Random isotopes in a harmonic square tube: the zero-point energy

Atoms of mass 1 on the infinite square tube (four legs, joined by a ring of rungs at every step) have one displacement x each. A site has 2 leg bonds and 2 rung bonds. A bond costs ½K(x_i − x_j)², with K = 1 (leg) and 2 (rung). Independently, with probability 1/4, each atom has its mass multiplied by 2.
Bound the quantum ground-state energy per atom, e, with ħ = 1.

Bounds and ranges, including those in percent, are rounded outwards (lower ends down, upper ends up). Gaps and other percentages come from the printed bounds.

Let ξ = 1 or 1/2 be the factor on an atom's inverse mass, so that ξ_k = ⟨ξᵏ⟩ = 7/8, 13/16, 25/32, 49/64, 97/128. With D the force-constant matrix in mass-weighted coordinates, e = ½ tr √D per atom. This is 1.161421 to 1.161458 if every ξ = 1, and 0.821249 to 0.821275 if every ξ = 1/2. It is jointly concave in the ξ's and, as a trace norm, jointly convex in their square roots. By Jensen's inequality, the uniform crystal with ξ = 7/8 gives e ≤ 1.08645, and that with ξ = 0.8589 ≤ ⟨√ξ⟩² gives e ≥ 1.07636. The latter is also the energy of two pure domains, up to rounding, and in that form e ≥ 3/4 × 1.161421 + 1/4 × 0.821249 ≥ 1.07637.

At most μ₀ = 1 mode per atom can have ω > 0. The moments μ_k = tr Dᵏ per atom are sums over closed walks on the atoms. Staying has the weight 6/m, and stepping along a bond −K/m. Using one atom j times brings a factor ξ_j:
μ₁ = 6ξ₁ = 21/4
μ₂ = 36ξ₂ + 10ξ₁² = 1181/32
μ₃ = 216ξ₃ + 180ξ₁ξ₂ = 9495/32
μ₄ = 1296ξ₄ + 1440ξ₁ξ₃ + 754ξ₂² + 132ξ₁²ξ₂ + 64ξ₁⁴ = 664067/256
μ₅ = 7776ξ₅ + 10800ξ₁ξ₄ + 11820ξ₂ξ₃ + 1980ξ₁²ξ₃ + 1980ξ₁ξ₂² + 1920ξ₁³ξ₂ = 3072507/128

Now 2e sums ω over the modes, and μ_k sums ω²ᵏ. By Hölder's inequality, e ≤ ½√(μ₀μ₁) ≤ 1.1457 and e ≥ ½√(μ₁³/μ₂) ≥ 0.9900. Polynomials that are nonnegative for ω ≥ 0 and have no odd power beyond ω, summed over the modes, do better:
(ω − 1.5)²(ω − 3)²(ω² + 9ω + 24.75) = ω⁶ − 27ω⁴ + 379.6875ω² − 820.125ω + 501.1875 ≥ 0, so 1640.25e ≤ 501.1875μ₀ + 379.6875μ₁ − 27μ₂ + μ₃, or e ≤ 1.0943.
ω(ω − 2)²(ω − 3)²(31ω³ + 310ω² + 1111ω + 1500) = 31ω⁸ − 842ω⁶ + 8623ω⁴ − 50004ω² + 54000ω ≥ 0, so 108000e ≥ 50004μ₁ − 8623μ₂ + 842μ₃ − 31μ₄, or e ≥ 1.0527.

Such polynomials with n double roots need the moments up to μ_2n, and the best roots are Gauss nodes. The moments are exact, from an expansion in the fluctuations of ξ with the listed number of terms.
n | μ_2n/μ_(2n−1) | terms | e ≥ | e ≤ | gap/upper bound | seconds from n − 1 to n
2 | 8.74 | 219 | 1.053 | 1.094 | 3.7% | 0.002
3 | 9.64 | 1142 | 1.0665 | 1.0849 | 1.7% | 0.003
4 | 10.2 | 5403 | 1.0708 | 1.0812 | 0.96% | 0.009
5 | 10.5 | 23944 | 1.0730 | 1.0797 | 0.62% | 0.04
6 | 10.7 | 102046 | 1.0743 | 1.0789 | 0.43% | 0.2
8 | 11.0 | 1682432 | 1.07555 | 1.07814 | 0.24% | 4
The moments haven't caught up with the lower bound from uniform crystals, and 1.07637 ≤ e ≤ 1.07814.

The random mixture lies at most 0.17% above two pure domains. At other probabilities, with n = 7 or the domains for the lower bound:
probability | μ₁ | μ₂ | e ≥ | e ≤ | excess over domains
0.1 | 5.7 | 42.325 | 1.12740 (domains) | 1.12899 | at most 0.15%
0.5 | 4.5 | 28.125 | 0.99133 (domains) | 0.99369 | at most 0.24%
0.75 | 3.75 | 19.65625 | 0.90629 (domains) | 0.90836 | at most 0.23%
0.9 | 3.3 | 14.725 | 0.85526 (domains) | 0.85688 | at most 0.19%